Josephson array at offset charge 1/3 on the breathing pyrochlore lattice: moment bootstrap

On the infinite breathing pyrochlore lattice (up and down tetrahedra share corners), each site has a phase θ and an integer charge n = −i∂/∂θ. A site has 3 up bonds and 3 down bonds. With ν = n − 1/3 and θ_ij = θ_i − θ_j,
H = ½ Σ ν_i² − (1/3) Σ_up cos θ_ij − (1/6) Σ_down cos θ_ij.
Bound the ground-state energy per site, e.

Bounds and proved ranges are rounded outwards (lower ends down, upper ends up). Gaps come from the rounded bounds.

A first lower bound is an uncertainty relation. Let C + iS = (1/3) Σ_up exp i(θ − θ_j) + (1/6) Σ_down exp i(θ − θ_j) around a site, so that C² + S² ≤ 9/4. For A = ν − i(1/2)S, A†A ≥ 0 reads ν² ≥ ½C − ¼S². A site's energy is at least ½ν² − ½C ≥ (1/8)C² − ¼C − 9/32, so e ≥ −13/32. Using instead ν² ≥ 1/9 and C ≤ 3/2 gives −25/36.

Trial states give the upper bounds −0.1961 from a mean-field product with ⟨n⟩ = 0.34 and |⟨exp iθ⟩| = 0.74; −0.2098 from a product of clusters of 4 sites.

The bootstrap works with the moments of a large periodic lattice's ground state, which stays a ground state when averaged over the space group, complex conjugation and the global phase. Let 1 be a neighbour of site 0 across an up bond and 2 be a neighbour across a down bond, with a prime for another such neighbour, and average over the choices. Products are Weyl-ordered. Then
e = ½⟨ν²⟩ − ½⟨cos(θ₀ − θ₁)⟩ − ¼⟨cos(θ₀ − θ₂)⟩.
Minimizing this under constraints that the ground state obeys gives a lower bound. For any operators O, the matrix ⟨O†O′⟩ is positive (positivity), and ⟨[H, O]⟩ = 0 (stationarity). As no O can lower the energy, the matrix G(O, O′) = ½⟨O†[H, O′] + O′†[H, O]⟩ is positive too (stability). For example,
⟨[H, ν₀ exp i(θ₀ − θ₁)]⟩ = −1/6 − (1/3)⟨cos(θ₁ − θ₁′)⟩ − ¼⟨cos(θ₁ − θ₂)⟩ − ⟨ν₀ν₁ cos(θ₀ − θ₁)⟩ + ⟨ν₀² cos(θ₀ − θ₁)⟩ + (1/6)⟨cos(2θ₀ − 2θ₁)⟩ + (1/3)⟨cos(2θ₀ − θ₁ − θ₁′)⟩ + ¼⟨cos(2θ₀ − θ₁ − θ₂)⟩ = 0
⟨[H, ν₀ exp i(θ₀ − θ₂)]⟩ = −1/12 − ½⟨cos(θ₁ − θ₂)⟩ − (1/6)⟨cos(θ₂ − θ₂′)⟩ − ⟨ν₀ν₂ cos(θ₀ − θ₂)⟩ + ⟨ν₀² cos(θ₀ − θ₂)⟩ + (1/12)⟨cos(2θ₀ − 2θ₂)⟩ + ½⟨cos(2θ₀ − θ₁ − θ₂)⟩ + (1/6)⟨cos(2θ₀ − θ₂ − θ₂′)⟩ = 0
G(exp(iθ), exp(iθ)) = 1/2 + ⟨ν⟩
G(exp(−iθ), exp(−iθ)) = 1/2 − ⟨ν⟩
G(exp i(θ₀ − θ₁), exp i(θ₀ − θ₁)) = 1

The first rung is positivity for the operators 1, ν₀, and ν_j and exp ±iθ_0j for the 6 neighbours j of site 0. Later rungs add stationarity and stability, which grow with the moments in use, and these groups of operators (not counting any that the first rung has):
phases (25 operators): exp iθ within two steps
far (66 operators): ν and exp iθ_ij on bonds with an end within one step
two-step (66 operators): exp iθ_ik for two-step paths ijk that contain site 0
doubles (12 operators): exp 2iθ_ij on bonds at site 0
kicks (76 operators): exp iθ_i times 1, ν_i, ν_j or exp iθ_ij, and adjoints, on the same bonds
currents (24 operators): ν_i exp ±iθ_ij there
integers: ⟨O†N(N − 1)O′⟩ is positive for phase factors O, as N = n₀ or n₀ + n_j is a whole number
Each dual certificate is checked in interval arithmetic. Its residual is controlled by a priori bounds from ⟨ν²⟩ ≤ 1.7, which holds because e is at most the energy of n = 0.

Each row keeps the earlier constraints. Where there was a choice, the first column shows the gap that each candidate would leave, and the best was taken. Gaps to −0.2098 are relative to the best trial state's gain over the state n = 0, which is 1/18 + 0.2098 ≈ 0.2654.
gap if added | added | moments | largest matrix | e ≥ | gap | seconds (other candidates excluded)
– | first rung | 24 | 20 | −0.3135 | 39% | 0.01
phases 39%, far 35%, two-step 33%, doubles 27%, kicks 21%, currents 21%, integers 39%, stationarity 39%, stability 39% | kicks | 94 | 38 | −0.2645 | 21% | 0.07
phases 21%, far 18%, two-step 20%, doubles 21%, currents 21%, integers 21%, stationarity 20%, stability 21% | far | 230 | 86 | −0.2584 | 18% | 0.2
phases 18%, two-step 18%, doubles 18%, currents 17%, integers 18%, stationarity 18%, stability 18% | currents | 340 | 110 | −0.2543 | 17% | 0.4
phases 17%, two-step 16%, doubles 14%, integers 15%, stationarity 15%, stability 17% | doubles | 408 | 122 | −0.2462 | 14% | 0.8
phases 14%, two-step 13%, integers 13%, stationarity 13%, stability 14% | integers | 722 | 122 | −0.2443 | 13% | 1
phases 13%, two-step 12%, stationarity 13%, stability 13% | two-step | 1517 | 176 | −0.2415 | 12% | 4
phases 12%, stationarity 12%, stability 12% | stationarity | 1517 | 176 | −0.2408 | 12% | 6
phases 12%, stability 12% | phases | 1517 | 176 | −0.2408 | 12% | 6
– | stability | 1669 | 176 | −0.2408 | 12% | 8
The last rung has 95 stationarity equations. Its gap is 17% without currents, 13% without far, 13% without integers, 13% without two-step and still 12% without any one of doubles, stationarity, kicks, phases or stability.

Some optimal moments of the first and last rungs follow. They are uncertified, and quantities at an optimum use their unrounded values. Extremizing a moment on the last rung, with the energy held below the best trial state's, proves a range for it. A dash marks a first-rung moment that isn't in e, or a range that wasn't calculated.
moment | first rung | last rung | proved range
⟨ν⟩ | – | −0.01 | −0.15 to 0.16
⟨ν²⟩ | 0.31 | 0.43 | 0.34 to 0.56
⟨cos(θ₀ − θ₁)⟩ | 0.63 | 0.62 | 0.51 to 0.67
⟨cos(θ₀ − θ₂)⟩ | 0.625 | 0.580 | –
⟨ν₀ν₁⟩ | – | −0.070 | –
⟨cos(2θ₀ − 2θ₁)⟩ | – | 0.147 | –
The mean charge ⟨n⟩ = ⟨ν⟩ + 1/3 is strictly between 0 and 1, which excludes a Mott insulator of integer filling. In all, −0.2408 ≤ e ≤ −0.2098. Fitted to the last rung's moments, the operator A ≈ ν₀ + 0.015 − 0.29i Σ_up sin θ_0j − 0.21i Σ_down sin θ_0j + 0.05i Σ_up sin 2θ_0j + 0.047i Σ_down sin 2θ_0j has ⟨A†A⟩ = 0.0085 before rounding, against 0.43 for its first term alone, so its square is a nearly tight constraint.

With kicks, far, currents, doubles and integers added, at other Josephson couplings:
factor | e ≥ | trial state's e | ⟨ν⟩
1/4 | 0.036 | 0.047 | −0.34 to 0.02
1/2 | −0.041 | −0.018 | −0.29 to 0.19
2 | −0.743 | −0.717 | −0.23 to 0.23
4 | −1.893 | −1.842 | −0.32 to 0.32